A moment bootstrap for the Hubbard model on a chain with four-rings and four sites per cell at n = 1

Spin-½ electrons move on an infinite one-dimensional lattice with sites A, B, C and D in each cell. Each cell's bonds, with the far end's cell offset in brackets, are of four types:
  α: A–C
  β: B–C, A–B(1)
  γ: B–D
  δ: A–A(1), C–C(1)
Coordination numbers are 4 for A and C, 3 for B, and 1 for D.

  H = −Σ_bonds t T_ij + Σ_sites (U/2) q_i²,

with T_ij = Σ_σ (c†_iσ c_jσ + h.c.) and q_i = n_i − 1. Here t = 1 and U = 16. There is n = 1 electron per site, and e is the ground-state energy per site. Which families of operators raise the lower bound on e most?

Bounds on e are rounded outwards (lower ones down, upper ones up). Gaps and percentages come from the rounded bounds.

For any operators O_a, the matrix ⟨O_a† O_b⟩ is positive semidefinite. The expectation values (moments) of a ground state averaged over the symmetries of H, particle–hole included, obey this. So the least energy of all symmetric moments that do, and that have the given density, is a lower bound, which a sum of squares certifies. Sites are named by position, so B1 is site B of cell 1. The equations of motion
  [c↑(A1), H] = −[c↑(A0) + c↑(C1) + c↑(A2) + c↑(B2)] + 16(n↓(A1) − ½) c↑(A1),
  [c↑(B1), H] = −[c↑(A0) + c↑(C1) + c↑(D1)] + 16(n↓(B1) − ½) c↑(B1),
  [c↑(D0), H] = −c↑(B0) + 16(n↓(D0) − ½) c↑(D0)
suggest which O to try.

Positive density matrices on single bonds, kept throughout, give e ≥ −1.0176. At that optimum the amplitudes g = ⟨c†_i↑ c_j↑⟩ around site A have Σg² = 4 × 0.317² ≈ 0.402, above Pauli's limit ⟨n↑⟩(1 − ⟨n↑⟩) = 0.500 × 0.500 ≈ 0.250. Operators are taken from windows: those of radius 0 and 1, counted in bonds, around the sites A0 C0 A1 B1 C1 D1 hold 6 and 12 sites. Taking as O every c_i and c†_i in the largest window gives −0.8763. That optimum has Σg² = 4 × 0.2041² ≈ 0.167. The site is empty, spin up, spin down or doubly occupied with probabilities 0.022, 0.478, 0.478 and 0.022, for which Cauchy–Schwarz allows 0.478(√0.022 + √0.022)² ≈ 0.042, so no state has these moments. Adding b_iσ = (2n_i,−σ − 1)c_iσ gives −0.3397.

Upper bounds come from trial states. Uncorrelated sites, filled at random so as to minimize just the on-site terms, have energy 0. A Hartree–Fock state in a doubled cell (local spins up to 0.50, hardly any net spin) gives e ≤ −0.1843. Matrix-product states of bond dimension 16, 40 and 100 give e ≤ −0.2119, −0.2212 and −0.2230. A gap is the distance from a lower bound to −0.2230, relative to the energy 0.2230 gained over the uncorrelated sites.

Each round now tries every remaining family and keeps the best. One-site operators fill the window of radius 1, and the others that of radius 0, which has 7 bonds. Here a pair i, j is a bond; a triple i, j, k is any three connected sites; l is two bonds from i; S is the spin. Adjoints and all spin components are included. The 3-site ρ is the density matrix of the sites A0 B1 D1 and A0 C0 C1. A ground state also has ⟨[H, O]⟩ = 0, which is tried for number-conserving O of low degree whose equation needs no new moments. Each entry is the rise of the rounded lower bound, in percent of the distance 0.1167 from −0.3397 to the upper bound, and 0 stands for anything under 0.05.
family | new moments at first | round 1 | round 2 | round 3 | round 4 | round 5
{n_i, n_i², S_i, c†_i c_j} | 130 | 0.2 | 0 | 0.2 | 0.1 | 0.3
{c_i c_i, c_i c_j} | 44 | 0 | 0 | 0 | 0.1 | 0.2
q_i c_j | 82 | 6.5 | 0.9 | 0.8 | 1.3 | 1.2
S_i c_j | 92 | 55.2 | kept | kept | kept | kept
c†_i c_j c_j | 77 | 1.4 | 0.7 | 0.6 | 1.0 | 0.8
S_i S_j | 22 | 0 | 0 | 0 | 0 | 0
c†_i c_j c_k | 491 | 5.6 | 4.1 | 1.8 | kept | kept
S_i c_l | 96 | 10.2 | 6.0 | kept | kept | kept
S_i S_l | 27 | 0 | 0 | 0 | 0 | 0
3-site ρ | 76 | 5.5 | 2.1 | 0.1 | 0.2 | 0.3
⟨[H, O]⟩ = 0 | 0 | 0 | 0.2 | 0.5 | 3.3 | kept
Once c†_i c_j c_k is in, the gain from ⟨[H, O]⟩ = 0 grows from 0.5% to 3.3%. Most of what q_i c_j offered in round 1 is also supplied by S_i c_j.

In the ladder each row adds to those above it. The last columns are some uncertified means at one optimum. Sums and limits use their unrounded values.
added | moments | largest matrix | seconds for this solve alone | lower bound | gap | q_i² on A and C | T_ij on α | T_ij on β | T_ij on δ | S_i·S_j on β | Σg² | its Cauchy–Schwarz limit
bonds only | 27 | 4 | <0.1 | −1.0176 | 356% | 0.114 | 1.269 | 1.269 | 1.269 | −0.665 | 0.402 | 0.101
c_i | 35 | 12 | <0.1 | −0.8763 | 293% | 0.044 | 0.817 | 0.817 | 0.817 | −0.717 | 0.167 | 0.042
b_i | 62 | 24 | <0.1 | −0.3397 | 52% | 0.045 | 0.380 | 0.411 | 0.413 | −0.502 | 0.041 | 0.043
S_i c_j | 154 | 38 | <0.1 | −0.2753 | 23% | 0.044 | 0.293 | 0.316 | 0.421 | −0.324 | 0.034 | 0.042
S_i c_l | 250 | 50 | 0.1 | −0.2683 | 20% | 0.041 | 0.280 | 0.294 | 0.410 | −0.286 | 0.031 | 0.040
c†_i c_j c_k | 814 | 116 | 0.9 | −0.2662 | 19% | 0.041 | 0.280 | 0.288 | 0.407 | −0.290 | 0.031 | 0.039
⟨[H, O]⟩ = 0 | 814 | 116 | 2 | −0.2623 | 18% | 0.038 | 0.267 | 0.263 | 0.391 | −0.282 | 0.028 | 0.036
q_i c_j | 887 | 130 | 2 | −0.2609 | 17% | 0.038 | 0.272 | 0.265 | 0.390 | −0.283 | 0.028 | 0.037
all the others at once | 1179 | 144 | 3 | −0.2568 | 15% | 0.036 | 0.290 | 0.273 | 0.353 | −0.292 | 0.025 | 0.035
A spin with four neighbours has Σ_j S_i·S_j ≥ −1.5. In the row 'q_i c_j', site A holds a spin with probability 0.962, which allows −1.443, yet the sum is −1.527. The later rows respect this to 0.01 at that site.

From the bound −0.2609 after round 5, leaving out c_i costs 0.0926; b_i costs 0.0816; S_i c_j costs 0.0358; c†_i c_j c_k costs 0.0059; S_i c_l costs 0.0040; ⟨[H, O]⟩ = 0 costs 0.0038; q_i c_j costs 0.0014.

The gap 0.0338 of the best bound splits among the terms of H by the difference of their uncertified means:
term | coefficient per site | mean in the bound | in the best trial state | part of the gap
q_i² on A and C | 4 | 0.0364 | 0.0324 | −0.016
q_i² on B | 2 | 0.0287 | 0.0276 | −0.002
q_i² on D | 2 | 0.0124 | 0.0128 | 0.001
T_ij on α bonds | −0.25 | 0.2905 | 0.2847 | 0.001
T_ij on β bonds | −0.5 | 0.2727 | 0.2486 | 0.012
T_ij on γ bonds | −0.25 | 0.3974 | 0.4094 | −0.003
T_ij on δ bonds | −0.5 | 0.3525 | 0.2709 | 0.041

Result: −0.2568 ≤ e ≤ −0.2230, a gap of 15%. The best mean-field energy found, −0.1843, is too high by 0.0387 to 0.0725.